Delsarte–Yudin bounds for 49 particles on the sphere S² with the Gaussian core exp(−15r²)

N = 49 classical particles lie on the unit sphere in ℝ³, and r is the chord between two. The energy E sums exp(−15r²) over all 1176 pairs, and E₀ is its minimum.

Bounds are rounded outwards (lower ones down, upper ones up). Gaps come from the printed bounds, and shares of the gap are rounded so that they add up.

With t = x·y = 1 − r²/2, a pair has f(t) = exp(30t − 30). The zonal polynomials of S² are P₁ = t, P₂ = (3t² − 1)/2, P₃ = (5t³ − 3t)/2, P₄ = (35t⁴ − 30t² + 3)/8, P₅ = (63t⁵ − 70t³ + 15t)/8, P₆ = (231t⁶ − 315t⁴ + 105t² − 5)/16, P₇ = (429t⁷ − 693t⁵ + 315t³ − 35t)/16, … By the addition theorem, each structure factor S_k = 1 + (2/49) Σ_pairs P_k(t) is a sum of squares. For h = Σ c_k P_k,
E = 1200.5 c₀ − 24.5 h(1) + Σ_pairs (f − h) + 24.5 Σ_(k≥1) c_k S_k,
so E₀ ≥ 1200.5 c₀ − 24.5 h(1) if h ≤ f and c₁, c₂, … ≥ 0.

Where should h touch f? The uniform moments are ⟨t^j⟩ = 0, 1/3, 0, 1/5, 0, 1/7, 0, 1/9, 0, … If S₁ to S_m vanished, a particle's 48 partners would have Σ t^j = 49⟨t^j⟩ − 1 = −1, 46/3, −1, 44/5, −1, 6, −1, 40/9, −1, … up to j = m. Rule m, the Gauss or Radau quadrature for these sums, puts w partners at each root t of a polynomial. As f's derivatives are nonnegative, its Hermite interpolant there is an h ≤ f. Each has c_k ≥ 0, and proves E₀ ≥ 24.5 Σ w f. The last column is the rule's own 1 + Σ w P_(m+1)(t), which no real configuration can make negative. The table skips some m, and its entries are calculated from the unrounded t and w.
m | polynomial | t (w) | f(t) | lower bound | S_(m+1)
1 | 48t + 1 | −0.021 (48) | 5.009×10⁻¹⁴ | 5×10⁻¹¹ | −23
2 | (t + 1)(141t − 43) | −1 (11.98), 0.305 (36.02) | 8.8×10⁻²⁷, 8.800×10⁻¹⁰ | 7×10⁻⁷ | −25
3 | 135t² + 6t − 43 | −0.587 (23.94), 0.543 (24.06) | 2.1×10⁻²¹, 1.098×10⁻⁶ | 0.0006 | −17
4 | (t + 1)(215t² − 74t − 43) | −1 (5.31), −0.307 (24.51), 0.651 (18.18) | 8.8×10⁻²⁷, 9.3×10⁻¹⁸, 2.861×10⁻⁵ | 0.01 | −18
7 | 1155t⁴ + 140t³ − 930t² − 60t + 87 | −0.866 (8.23), −0.362 (15.45), 0.297 (15.52), 0.810 (8.79) | 4.9×10⁻²⁵, 1.8×10⁻¹⁸, 6.839×10⁻¹⁰, 0.003362 | 0.72 | −10
9 | 1512t⁵ + 315t⁴ − 1540t³ − 210t² + 300t + 15 | −0.911 (5.51), −0.562 (11.15), −0.049 (13.31), 0.469 (11.45), 0.844 (6.59) | 1.3×10⁻²⁵, 4.5×10⁻²¹, 2.156×10⁻¹⁴, 1.223×10⁻⁷, 0.009253 | 1.492 | −7.0
10 | (t + 1)(627t⁵ − 105t⁴ − 570t³ + 70t² + 95t − 5) | −1 (1.26), −0.817 (7.28), −0.433 (11.12), 0.052 (12.1), 0.515 (10.15), 0.851 (6.09) | 8.8×10⁻²⁷, 2.1×10⁻²⁴, 2.1×10⁻¹⁹, 4.387×10⁻¹³, 4.754×10⁻⁷, 0.01142 | 1.703 | −5.0
11 | 429t⁶ + 198t⁵ − 495t⁴ − 180t³ + 135t² + 30t − 5 | −0.941 (3.65), −0.704 (7.8), −0.326 (10.41), 0.117 (10.95), 0.538 (9.33), 0.854 (5.86) | 5.1×10⁻²⁶, 6.3×10⁻²³, 5.3×10⁻¹⁸, 3.162×10⁻¹², 9.700×10⁻⁷, 0.01248 | 1.792 | 0
The rule for m = 12 is the same. Rule 11 has S₁₃ = 12, S₁₄ = 1.7, S₁₅ = −4.6, S₁₆ = 1.0, S₁₇ = −0.60.

For an explicit h of degree 7, round the nodes to −0.9, −0.9, −0.4, −0.4, 0.3, 0.3, 0.8, 0.8 (doubled where h is tangent). Calculated unrounded and shown to 5 decimals (or to one digit where that would give 0), f's divided differences are
order 0: 2×10⁻²⁵, 2×10⁻²⁵, 6×10⁻¹⁹, 6×10⁻¹⁹, 8×10⁻¹⁰, 8×10⁻¹⁰, 0.00248, 0.00248
order 1: 5×10⁻²⁴, 1×10⁻¹⁸, 2×10⁻¹⁷, 1×10⁻⁹, 2×10⁻⁸, 0.00496, 0.07436
order 2: 2×10⁻¹⁸, 3×10⁻¹⁷, 2×10⁻⁹, 3×10⁻⁸, 0.00991, 0.13881
order 3: 6×10⁻¹⁷, 1×10⁻⁹, 4×10⁻⁸, 0.00826, 0.25779
order 4: 1×10⁻⁹, 3×10⁻⁸, 0.00689, 0.20794
order 5: 3×10⁻⁸, 0.00405, 0.16755
order 6: 0.00238, 0.09617
order 7: 0.05517
h = 2×10⁻²⁵ + (5×10⁻²⁴)(t + 0.9) + (2×10⁻¹⁸)(t + 0.9)² + (6×10⁻¹⁷)(t + 0.9)²(t + 0.4) + (1×10⁻⁹)(t + 0.9)²(t + 0.4)² + (3×10⁻⁸)(t + 0.9)²(t + 0.4)²(t − 0.3) + 0.00238(t + 0.9)²(t + 0.4)²(t − 0.3)² + 0.05517(t + 0.9)²(t + 0.4)²(t − 0.3)²(t − 0.8)
= −0.00049 + 0.00037t + 0.00934t² − 0.00034t³ − 0.05448t⁴ − 0.03165t⁵ + 0.06859t⁶ + 0.05517t⁷
= 0.00153 + 0.00499 P₁ + 0.00776 P₂ + 0.0092 P₃ + 0.00893 P₄ + 0.0073 P₅ + 0.00475 P₆ + 0.00206 P₇.
Here f − h = (t + 0.9)²(t + 0.4)²(t − 0.3)²(t − 0.8)² f⁽⁸⁾(ξ)/40320 ≥ 0, h(1) = 0.04652 and E₀ ≥ 0.6.

Rule 11 violates S₁₅ ≥ 0. Linear programs go further, with h ≤ f proved in interval arithmetic.
degree | k > 11 held at S_k ≈ 0 | nearest shells t (w) with w ≥ 0.01, uncertified | lower bound | next S_k ≤ −0.002 (k ≤ 32) | seconds
15 | 15 | 0.14 (10.12), 0.543 (9.12), 0.854 (5.83) | 1.804 | S₁₆ = −3.0 | 0.1
16 | 15, 16 | 0.159 (8.95), 0.545 (9.02), 0.854 (5.82) | 1.807 | S₁₇ = −4.6 | 0.1
17 | 15, 16, 17 | 0.275 (4.19), 0.555 (8.39), 0.855 (5.77) | 1.822 | S₁₈ = −2.5 | 0.09
18 | 15, 16, 17, 18 | 0.343 (3.25), 0.56 (7.93), 0.855 (5.75) | 1.826 | S₁₉ = −3.7 | 0.1
32 | 15, 16, 17, 18, 19, 20, 21, 29, 30, 31, 32 | 0.479 (5.29), 0.596 (4.51), 0.856 (5.68) | 1.842 | – | 0.2

The best of 1000 numerical descents has, numerically, the point group C3, 17 kinds of site and the Delaunay coordinations 5 (×12), 6 (×37), with t from −0.993 to 0.880. Its verified energy gives 1.842 ≤ E₀ ≤ 1.973. Relative to the upper bound, the gap is 100% at degree 1, 100% at 2, 100% at 3, 99% at 4, 64% at 7, 24% at 9, 14% at 10, 9.2% at 11, 8.6% at 15, 8.4% at 16, 7.7% at 17, 7.5% at 18 and 6.6% at 32.

Of the remaining gap of 0.131, Σ (f − h) supplies 58.3% (all shares are uncertified, and from unrounded values). Here the trial's pairs are assigned to the relaxed optimum's nearest shell in t, for the first 7 of 12:
r | partners, relaxed | partners, trial | share of gap
0.537 | 5.68 | 5.76 | 45.6%
0.899 | 4.51 | 4.53 | 2.5%
1.021 | 5.29 | 5.39 | 0.3%
1.258 | 1.98 | 2.33 | under 0.1%
1.327 | 5.88 | 5.51 | under 0.1%
1.422 | 3.45 | 3.55 | under 0.1%
1.587 | 3.93 | 3.06 | under 0.1%
The S_k supply 41.7%, with 13.8% from those that the next table leaves out. Forbidding P_k at degree 32 adds the last column to the relative gap. A 0 means zero within the solvers' tolerance.
k | c_k | relaxed S_k | trial S_k | share of gap | loss
1 | 0.0193 | 0 | 1.3×10⁻⁵ | under 0.1% | 93%
2 | 0.0291 | 0 | 0.0010 | 0.6% | 93%
8 | 0.0160 | 0 | 0.030 | 9.1% | 48%
9 | 0.00978 | 0 | 0.019 | 3.5% | 31%
10 | 0.00457 | 0 | 0.023 | 2.0% | 16%
11 | 0.00177 | 0 | 0.12 | 3.9% | 4.4%
12 | 0 | 2.3 | 3.5 | 0% | 0
13 | 0 | 8.3 | 5.9 | 0% | 0
14 | 0 | 0.45 | 0.69 | 0% | 0
15 | 0.000707 | 0 | 0.33 | 4.4% | 1.3%
16 | 0.000720 | 0 | 0.32 | 4.4% | 0.92%

No slack term can exceed the gap, so a ground state has every r ≥ 0.3 (by interval bounds on the last f − h; the trial's least is 0.491) and S₁ ≤ 0.131/(24.5c₁) ≤ 0.28, or |Σx| ≤ 3.8.